The best order of 5 unequal parallel dipoles in a linear harmonic trap

5 classical particles move on the x axis: 1 of kind A (moment q = 2, trap energy x²), 1 of kind B (moment q = 3, trap energy 1.5x²), 2 of kind C (moment q = 6, trap energy 3x²) and 1 of kind D (moment q = 9, trap energy 4.5x²). A pair at distance r adds qq′/r³. Find the order in the ground state, and enclose its energy E₀.

Bounds, including the cost of other orders, are rounded outwards (lower ones down, upper ones up), and the closest rival's energy down and its slack up. Percentages come from the printed bounds.

Clusters first. Write each trap energy as kx²/2. The k total 26, so Lagrange's identity bounds the trap energy below by Σ_pairs kk′r²/52, and each pair can be minimized alone.
pair | number | energy | best r | minimum
AB | 1 | (3/26)r² + 6/r³ | 2.39 | 1.09859
AC | 2 | (3/13)r² + 12/r³ | 2.39 | 2.19717
AD | 1 | (9/26)r² + 18/r³ | 2.39 | 3.29576
BC | 2 | (9/26)r² + 18/r³ | 2.39 | 3.29576
BD | 1 | (27/52)r² + 27/r³ | 2.39 | 4.94364
CC | 1 | (9/13)r² + 36/r³ | 2.39 | 6.59152
CD | 2 | (27/26)r² + 54/r³ | 2.39 | 9.88728
So E₀ ≥ 46.68. The sum of a triple's three such pair energies has the minimum (certified as below) ACB 7.886 (×2), ADB 10.713 (×1), ACC 13.364 (×1), ADC 17.954 (×2), BCC 16.630 (×1), BDC 21.891 (×2), CDC 33.418 (×1). Each pair lies in 3 triples, and dividing the total by 3 gives E₀ ≥ 56.52. The 5 clusters of 4, divided by 3, give 66.69.

In a fixed order each pair energy is convex in x′ − x, so it lies above its tangent at trial positions, a constant force 3qq′/r⁴. The particles then decouple. With G the net force on one from the others, minimizing kx²/2 − Gx gives E ≥ E_trial − Σ (kx − G)²/(2k) for that whole order. Take ACDCB at −3.43, −1.88, −0.12, 1.62, 3.19. For each later particle, a row gives the distance, the pair energy and the force on that particle.
A₁ | 1.55, 3.2224, 6.237 | 3.31, 0.4964, 0.4499 | 5.05, 0.0932, 0.0554 | 6.62, 0.0207, 0.0094
C₂ | 1.76, 9.905, 16.8836 | 3.5, 0.8397, 0.7197 | 5.07, 0.1381, 0.0817
D₃ | 1.74, 10.2505, 17.6733 | 3.31, 0.7445, 0.6748
C₄ | 1.57, 4.6513, 8.8878
particle | G | kx | slack
A₁ | −6.7517 | −6.86 | 0.0029
C₂ | −11.448 | −11.28 | 0.0024
D₃ | −1.0146 | −1.08 | 0.00024
C₄ | 9.5606 | 9.72 | 0.0021
B₅ | 9.6537 | 9.57 | 0.0012
The rows' pair energies sum to 3.8327 + 10.8828 + 10.995 + 4.6513, and the trap adds 45.5703. The minimum for ACDCB is therefore in [75.9232, 75.9321].

trial for ACDCB | lower | upper | gap/E₀
equal spacing 1.7 from −3.5, matched to the equilibrium | 70.2 | 76.5 | 8.3%
equilibrium rounded to 0.1 | 74.2 | 76.1 | 2.5%
equilibrium rounded to 0.01 | 75.9232 | 75.9321 | 0.012%
equilibrium rounded to 0.001 | 75.931335 | 75.931379 | 5.8×10⁻⁵%
Measured from the final upper bound, the cluster bounds leave 39%, 26% and 12%.

The closest rival, ACCDB, taken at −3.5, −1.97, −0.38, 1.32, 3.07, has the unbalanced forces −0.059, 0.025, −0.22, 0.363, −0.099, so it can't go below its energy less its slack, 77.311 − 0.014 = 77.297. Certifying all 30 orders (up to reflection) at their equilibria, in interval arithmetic, took 0.05 s. The table has the lowest 14 and the highest two.
rank | order | spacings | E, at least
1 | ACDCB | 1.54, 1.76, 1.74, 1.57 | 75.931374
2 | ACCDB | 1.53, 1.59, 1.70, 1.75 | 77.31
3 | ADCCB | 1.71, 1.71, 1.57, 1.56 | 77.93
4 | ABDCC | 1.30, 1.58, 1.70, 1.66 | 78.44
5 | ABCDC | 1.28, 1.43, 1.70, 1.84 | 78.54
6 | BADCC | 1.21, 1.45, 1.70, 1.66 | 79.75
7 | ACDBC | 1.54, 1.75, 1.48, 1.41 | 79.78
8 | BACDC | 1.20, 1.30, 1.70, 1.83 | 79.99
9 | BCDAC | 1.57, 1.73, 1.37, 1.29 | 80.63
10 | ACBDC | 1.52, 1.35, 1.45, 1.83 | 80.84
11 | BCADC | 1.55, 1.22, 1.33, 1.82 | 82.11
12 | ABCCD | 1.28, 1.41, 1.53, 1.74 | 82.14
13 | ADCBC | 1.71, 1.70, 1.33, 1.39 | 82.15
14 | BDCAC | 1.74, 1.69, 1.23, 1.28 | 82.49
29 | CCBAD | 1.62, 1.27, 1.00, 1.32 | 91.79
30 | CCABD | 1.62, 1.16, 0.99, 1.44 | 92.12
The first equilibrium's energy is at most 75.931375. So 75.931374 ≤ E₀ ≤ 75.931375, and the ground state is ACDCB. Any inequivalent order costs at least 1.3 more, about 1.7% of E₀.